Cutting planes from counting electrons and coupling spins: two Zn–C σ bonds and two empty orbitals of dimethylzinc

Dimethylzinc (C₂H₆Zn, SMILES C[Zn]C, with its heavy atoms numbered from the left). Its heavy atoms lie along y. Bond lengths in Å: C1–Zn, Zn–C3 2.04. We keep 4 electrons in 6 delocalized RHF/def2-SVP orbitals, named by their main parts, and freeze the other 44. Filled in the mean field: 1 = σ(C1–Zn) + σ(Zn–C3), 2 = σ(C1–Zn) − σ(Zn–C3). Empty: 3 = px(Zn), 4 = pz(Zn), 5 = σ*(C1–Zn) − σ*(Zn–C3), 6 = σ*(C1–Zn) + σ*(Zn–C3).

H = Σ h_pq E_pq + ½ Σ (pq|rs)(E_pq E_rs − δ_qr E_ps), where E_pq = a_p†a_q + b_p†b_q, and a and b annihilate up and down electrons. Our bounds are for this finite model, defined by these rounded integrals, with h_pq = h_qp, (pq|rs) = (qp|rs) = (rs|pq) and all others zero. All energies are in millihartree.
h11 = −1409, h22 = −1346, h33 = −887, h44 = −887, h55 = −951, h66 = −591, h15 = −23, h26 = −34
(11|11) = 352, (11|22) = 360, (11|33) = 296, (11|44) = 296, (11|55) = 332, (11|66) = 318, (22|22) = 380, (22|33) = 277, (22|44) = 277, (22|55) = 337, (22|66) = 327, (33|33) = 340, (33|44) = 299, (33|55) = 293, (33|66) = 273, (44|44) = 340, (44|55) = 293, (44|66) = 273, (55|55) = 329, (55|66) = 310, (66|66) = 301
(12|12) = 164, (13|13) = 33, (14|14) = 33, (15|15) = 61, (16|16) = 36, (23|23) = 8, (24|24) = 8, (25|25) = 75, (26|26) = 49, (34|34) = 20, (35|35) = 43, (36|36) = 16, (45|45) = 43, (46|46) = 16, (56|56) = 89
(11|15) = 20, (11|26) = 12, (22|15) = 47, (22|26) = 33, (33|15) = −37, (33|26) = −29, (33|36) = 1, (44|15) = −37, (44|26) = −29, (44|36) = −1, (55|15) = 19, (55|26) = 21, (66|15) = 24, (66|26) = 19
(12|16) = 23, (12|25) = 92, (12|56) = 114, (13|35) = −36, (14|45) = −36, (15|26) = 51, (16|25) = 40, (16|56) = 24, (23|36) = −10, (24|46) = −10, (25|56) = 70, (34|46) = −1

How far can a lower bound on the energy E of the lowest singlet be raised by linear inequalities that can be derived by hand, with no new matrix conditions? The variational 2-RDM (two-electron reduced density matrix) lower bound, or bootstrap, is a semidefinite program. Its unknowns are the one- and two-body moments (expectation values), and it minimizes ⟨H⟩ under conditions that the true state meets. The moments that it finds, the minimizer, need not be those of any state. They can be taken real, and averaged over spin rotations and the changes of orbitals' signs that leave H unchanged. We start with the sum rules ⟨N⟩ = 4, ⟨E_pq N⟩ = 4⟨E_pq⟩ and ⟨S²⟩ = 0, and with ⟨O†O⟩ ≥ 0 for every O that removes two electrons (the P condition), adds two (Q) or moves one (G). At each step we try several further conditions, and keep the cheapest that gains at least three quarters as much as the best.

For orbital 1, say, α1 = a1†a1, β1 = b1†b1, n1 = E11, m1 = 2 − n1, S1 is its spin, and z1, s1 and d1 project on zero, single and double occupation. A configuration lists the number of electrons in each orbital. The upper bound comes from a truncated configuration-interaction (CI) trial state, here CI in the configurations 220000, 200020, 110011, 020020, 200002, 022000, 020200, 020002, 120010, 000022, 102010 and 100210, at −3689.171. Its main configurations, with their weights rounded down, are 220000 97.6%, 200020 0.93%, 110011 0.73%, 020020 0.28%, 200002 0.10%, 022000 0.09%. We build several such states with the help of full CI, which is affordable here, and pick one with a small error. Full CI also guides the search, by showing how much is left to gain. Numbers are computed in floating point unless they are called proved. Proved bounds are rounded outwards. Unproved energies and gains can be off by 1 in their last digit, as we round them so that they add up. Working uses the printed numbers, an expectation value given without working uses the unrounded moments, and a 0 may be a small number rounded.

Step 1. P, Q and G give −3690.389, which leaves a gap of 1.218. We show a few of the moments, rounded, in units of 10⁻⁵. We mostly pick ones that differ a lot from the trial state's, or that a test below depends on.
moment | meaning | trial state | minimizer
d5 | orbital 5 doubly occupied | 1228 | 1437
z1 | orbital 1 empty | 530 | 827
m1m2 | holes in orbital 1 times holes in orbital 2 | 773 | 1797
S1·S2 | spin correlation of orbital 1 and orbital 2 | −523 | −173
S1·S6 | spin correlation of orbital 1 and orbital 6 | 108 | 199
S5·S6 | spin correlation of orbital 5 and orbital 6 | −523 | −416
E52² | a pair from orbital 2 to orbital 5 | −19172 | −21081
Against the trial state, the minimizer changes the terms of H that move no electrons by +0.93. Among the others, it saves most on moving a pair from orbital 2 to orbital 5 (−1.43), then a pair from orbital 1 to px(Zn) (−0.65), then a pair from orbital 1 to pz(Zn) (−0.65).
With K = n3 + n4 + n5 + n6 electrons excited, ⟨K(K − 1)⟩/⟨K⟩ would be 1 for double excitations alone. It is 1.01 in the trial state and 1.59 in the minimizer, whose excitations come in larger bunches.

To find the numbered tests, we scan thousands of simple inequalities at the minimizer, and pick a few that it breaks, favouring short ones with a large estimated gain. For contrast, we sometimes add one that it meets.

(1) X = α5 + α6 − β5 takes integer values, so X(X − 1) ≥ 0.
⟨½X(X − 1)⟩ = ⟨β5 − α5β5 + α5α6 − β5α6⟩ = 1695 − 1437 + 76 − 353 = −19, which is impossible. The trial state gives 41. Mixing in 19/60 ≈ 32% of the trial state would repair it, so alone it can close at most that much of the gap.

(2) The spin of orbital 6 can couple to orbital 1 only while that holds one electron, and S1·S6 is −¾ in a singlet and ¼ in a triplet. So S1·S6 ≤ ¼ s1.
⟨¼ s1 − S1·S6⟩ = ¼(237) − 199 ≈ −140, which is impossible. The trial state gives 87. So alone it can close at most 140/227 ≈ 62% of the gap.

A triangle inequality says that the probabilities of an occupation pattern on three spin orbitals and of its opposite have a nonnegative sum.
A condition's cost is its number of Lagrange multipliers: one for an equation or inequality, and r(r + 1)/2 for each spin block with r rows, which makes 2034 for P, Q and G. Its gain is the rise in the bound when we add it and solve again.
condition | cost | gain
(1) alone | 1 | 0.010
(2) alone | 1 | 0.155
(1) for every choice of orbitals | 30 | 0.021
(2) for every choice of orbitals | 30 | 0.185
all triangle inequalities | 440 | 0.022
We keep (2) alone, and the gap falls to 1.063.

Step 2.
moment | meaning | trial state | minimizer
d5 | orbital 5 doubly occupied | 1228 | 1407
z2 | orbital 2 empty | 1054 | 1408
m1m2 | holes in orbital 1 times holes in orbital 2 | 773 | 1693
S1·S2 | spin correlation of orbital 1 and orbital 2 | −523 | −268
E52² | a pair from orbital 2 to orbital 5 | −19172 | −20790
⟨K(K − 1)⟩/⟨K⟩ is 1.50, against 1.01 in the trial state.

(3) X = β4 + α5 + α6 − α4 − β5 takes integer values, so X(X − 1) ≥ 0.
⟨½X(X − 1)⟩ = ⟨α4 + β5 − α4β4 − α4α5 + β4α5 + α4β5 − β4β5 − α4α6 + β4α6 − α5β5 + α5α6 − β5α6⟩ = 152 + 1702 − 151 − 119 + 111 + 111 − 119 − 17 + 25 − 1407 + 61 − 376 = −27, which is impossible. The trial state gives 41. So alone it can close at most 27/68 ≈ 40% of the gap.

(4) The spin of orbital 5 can couple to orbital 2 only while that holds one electron. So S2·S5 ≤ ¼ s2.
⟨¼ s2 − S2·S5⟩ = ¼(410) − 154 = −51.5, which is impossible. The trial state gives 76. So alone it can close at most 51.5/127.5 ≈ 40% of the gap.

(5) W = 2 S5·S6 + S1·S5 vanishes unless orbital 5 has an unpaired electron. If only orbital 6 has one too, W ≥ −3/2, and if only 1 has, W ≥ −¾. If both have, W is ¾ in the quartet and −¾ ± ½√3 in the doublets. So, rounding down, W ≥ −(13/8) s5.
⟨(13/8) s5 + 2 S5·S6 + S1·S5⟩ = (13/8)(589) + 2(−472) + (−148) ≈ −135, which is impossible. The trial state gives 52. So alone it can close at most 135/187 ≈ 72% of the gap.

condition | cost | gain
(3) alone | 1 | 0.009
(4) alone | 1 | 0.013
(5) alone | 1 | 0.041
(4) for every choice of orbitals | 30 | 0.030
(1) for every choice of orbitals | 30 | 0.017
(3) for every choice of orbitals | 120 | 0.012
(5) for every choice of orbitals | 120 | 0.053
all triangle inequalities | 440 | 0.018
We keep (5) alone, and the gap falls to 1.022.

Step 3. The unit is now 10⁻⁴.
moment | meaning | trial state | minimizer
z1 | orbital 1 empty | 53 | 73
m1m2 | holes in orbital 1 times holes in orbital 2 | 77 | 171
S1·S2 | spin correlation of orbital 1 and orbital 2 | −52 | −29
E31² | a pair from orbital 1 to px(Zn) | −593 | −753
E52² | a pair from orbital 2 to orbital 5 | −1917 | −2056
⟨K(K − 1)⟩/⟨K⟩ is 1.48, against 1.01 in the trial state.

(6) An orbital that is empty or doubly occupied acts as a spin ½ (Anderson's pseudospin), which adding a pair flips. W = ¼[(n3 − 1)(n6 − 1) + (E36² + E63²)] is a product of the pseudospins of px(Zn) and orbital 6. It is ¼ or −¾ if neither is singly occupied, and otherwise 0. So W ≤ ¼(1 − s6).
⟨¼(1 − s6) − W⟩ = ⟨¼ n3 + ½ d6 − ¼ n3n6 − ½ E63²⟩ = ¼(30) + ½(17) − ¼(13) − ½(20) = 2.75, so it holds. The trial state gives 5.8.

(7) W = 3 S1·S2 − 5 S1·S6 vanishes unless orbital 1 has an unpaired electron. If only orbital 2 has one too, W ≥ −9/4, and if only 6 has, W ≥ −5/4. If both have, W is −½ in the quartet and −3 or 4 in the doublets. So W ≥ −3 s1.
⟨3 s1 + 3 S1·S2 − 5 S1·S6⟩ = 3(44) + 3(−29) − 5(11) = −10, which is impossible. The trial state gives 23.2. So alone it can close at most 10/33.2 ≈ 30% of the gap.

condition | cost | gain
(7) alone | 1 | 0.011
(6) for every choice of orbitals | 30 | 0.000
(4) for every choice of orbitals | 30 | 0.006
(7) for every choice of orbitals | 120 | 0.043
all triangle inequalities | 440 | 0.006
We keep (7) for every choice of orbitals, and the gap falls to 0.979.

One more scan finds no promising inequality that differs much from the earlier tests, so we stop.

Erdahl's T1 condition is ⟨O†O + OO†⟩ ≥ 0 for any sum O of products of three annihilators. The three-body terms cancel. T2 is like T1, but for products of a creator followed by two annihilators. T2′ extends T2 by letting each of its two squares add its own single annihilators, on any of the same orbitals, to O.
These three additions cost 122, and close 20% of the gap. Leaving out each addition in turn would lose 0.000, 0.002 and 0.043. So (2) could now be dropped. For comparison, P, Q and G would leave 0.403 with all of T1 at a cost of 2695, or 0.151 with all of T2′ at a cost of 30201. On top of all of T2′, our inequalities would add next to nothing.

For the conditions that we kept, the Lagrange multipliers write H as a constant plus terms with nonnegative expectation values (a sum-of-squares certificate, too long to print). Rounding them and the trial state, checking in exact arithmetic and rounding the result outwards proves −3690.151 ≤ E ≤ −3689.170.
Evaluating the certificate in the trial state shows where the remaining gap is, rounded so as to add up: 0.289 in P, 0.067 in Q, 0.511 in G, 0.012 in (5) and 0.100 in (7) for every choice of orbitals. The other condition has under 0.001. Full CI gives −3689.319, so 0.148 of the gap is the trial state's own error.